Quantum bond vibrations in a C₁₈H₁₄ skeleton with one six-membered ring and two seven-membered rings

In a Su–Schrieffer–Heeger model without Coulomb terms, 18 π electrons in all, each of spin ½, move on 18 carbon atoms, bonded along 1–2–3–4–5–6–7–8–9–3, 1–18–17–16–4, 6–10–11–12–13–14–15–10. The one-electron matrix h has −t on each of the 20 bonds, and each t is the coordinate of its own untruncated oscillator, with the potential (t − 1)²/κ and the quantum ω. In units of an unstrained bond's hopping, κ = 1 and ω = 0.1. Enclose the ground energy E, counted from the free oscillators' zero-point energy.

Bounds are rounded outwards (lower ones down, upper ones up), and both terms of a bond's energy are rounded so as to lower it. The tables' gaps come from the printed numbers.

At t = 1, det(x + h) = x(x − 1)(x + 1)(x² − 3)(x¹³ − 16x¹¹ + 97x⁹ − 280x⁷ − 4x⁶ + 400x⁵ + 26x⁴ − 268x³ − 40x² + 66x + 16). The occupied Hückel levels are −2.356, −2.119, −1.732, −1.516, −1.370, −1.128, −1.000, −0.790, 0, which before rounding give −24.021. A Lewis structure that doubles 1–2, 3–9, 4–16, 5–6, 7–8, 10–15, 11–12, 13–14, 17–18, at t = 2, gives E ≤ −9·3 = −27.

At any geometry the electrons' energy is at least −tr|X|, with X = h − μ, and tr|X| ≤ tr(A + XA⁻¹X)/2 for every matrix A > 0. That is quadratic in the t's, so H lies above a set of softened harmonic oscillators. For μ = 0 and a diagonal A, each atom adds −A/2. A bond gains −ct², with c the mean of 1/A on its two atoms, and its ground energy is −c/(1 − κc) + (ω/2)(√(1 − κc) − 1).
A = 2.5, as in McClelland's bound, gives E ≥ −18·1.25 − 20(0.6667 + 0.0113) = −36.06. Better, take A = 2.4 on the 14 atoms with two bonds and 2.8 on the four atoms with three bonds:
ten bonds of type 2–2: c = 5/12, 1 − κc = 7/12, energy −0.7143 − 0.0119
eight bonds of type 2–3: c = 65/168, 1 − κc = 103/168, energy −0.6311 − 0.0109
two bonds of type 3–3: c = 5/14, 1 − κc = 9/14, energy −0.5556 − 0.01
So E ≥ −(14·2.4 + 4·2.8)/2 − 10·0.7262 − 8·0.642 − 2·0.5656 = −35.9292.

From above, relaxing the bonds to t = 1 + κp, with p the bond order, moves the levels to −3.67, −3.38, −2.82, −2.46, −2.16, −1.85, −1.68, −1.36, −0.25, at an elastic cost of 7.758. From the unrounded levels, that determinant gives E ≤ −31.475, and mixing in states with one phonon and one electron–hole pair gives E ≤ −31.557 (60 ms). The unrounded levels' HOMO–LUMO gap goes from 0.274 to 0.906. The tables give upper minus lower bound relative to the upper bound's gain over Hückel, here 7.536. The choice A = |X|, with μ at the Fermi level, makes the inequality exact at one geometry. At the relaxed one its diagonal is 2.14, 2.08, 2.38, 2.39, 1.99, 2.39, 2.06, 2.15, 2.01, 2.47, 2.16, 2.23, 2.19, 2.23, 2.16, 2.00, 2.14, 2.07. The first two rows are worked above, and the last bound is a separate certificate with a full matrix A.
A | E ≥ | gap
a number | −36.06 | 60%
by number of bonds | −35.9292 | 58%
|X| with every t ≈ 1.59 | no bound: the oscillators are unstable | undefined
|X| at the relaxed geometry | no bound: the oscillators are unstable | undefined
optimized (0.1 s) | −31.968 | 5.5%

The optimized A leaves frequencies of 0.09 to 0.80 times ω. Against the determinant it loses 0.493, 12% of that in the potential's minimum and 88% in zero-point energy, while the phonon admixture gains 0.082. Uncertified:
bonds | Hückel p | relaxed t | mean t in the lower bound
1–2 | 0.67 | 1.87 | 1.65
1–18 | 0.62 | 1.38 | 1.61
2–3 | 0.54 | 1.34 | 1.54
3–4 | 0.49 | 1.38 | 1.41
3–9 | 0.54 | 1.78 | 1.56
4–5 | 0.55 | 1.37 | 1.58
4–16 | 0.53 | 1.77 | 1.53
5–6 | 0.62 | 1.82 | 1.60
6–7 | 0.57 | 1.36 | 1.55
6–10 | 0.39 | 1.32 | 1.35
7–8 | 0.64 | 1.85 | 1.63
8–9 | 0.66 | 1.42 | 1.63
10–11, 10–15 | 0.61 | 1.63 | 1.61
11–12, 14–15 | 0.68 | 1.68 | 1.68
12–13, 13–14 | 0.66 | 1.66 | 1.65
16–17 | 0.67 | 1.43 | 1.66
17–18 | 0.62 | 1.84 | 1.59

one change | range of relaxed t | E ≥, relaxed A | E ≥, optimized A | E ≤ | gap
ω = 0.03 | as above | unstable | −31.663 | −31.501 | 2.2%
ω = 0.3 | as above | unstable | −32.769 | −31.698 | 14%
ω = 0.5 | as above | unstable | −33.478 | −31.817 | 21%
ω = 1 | as above | unstable | −35.059 | −32.056 | 37%
κ = 0.1 | 1.04 to 1.07 | −24.828 | −24.825 | −24.769 | 7.5%
κ = 0.2 | 1.07 to 1.14 | −25.634 | −25.624 | −25.515 | 7.3%
κ = 0.3 | 1.11 to 1.20 | −26.441 | −26.418 | −26.261 | 7.0%
κ = 1.2 | 1.37 to 2.06 | unstable | −33.575 | −33.125 | 4.9%
κ = 1.5 | 1.44 to 2.35 | unstable | −36.008 | −35.508 | 4.4%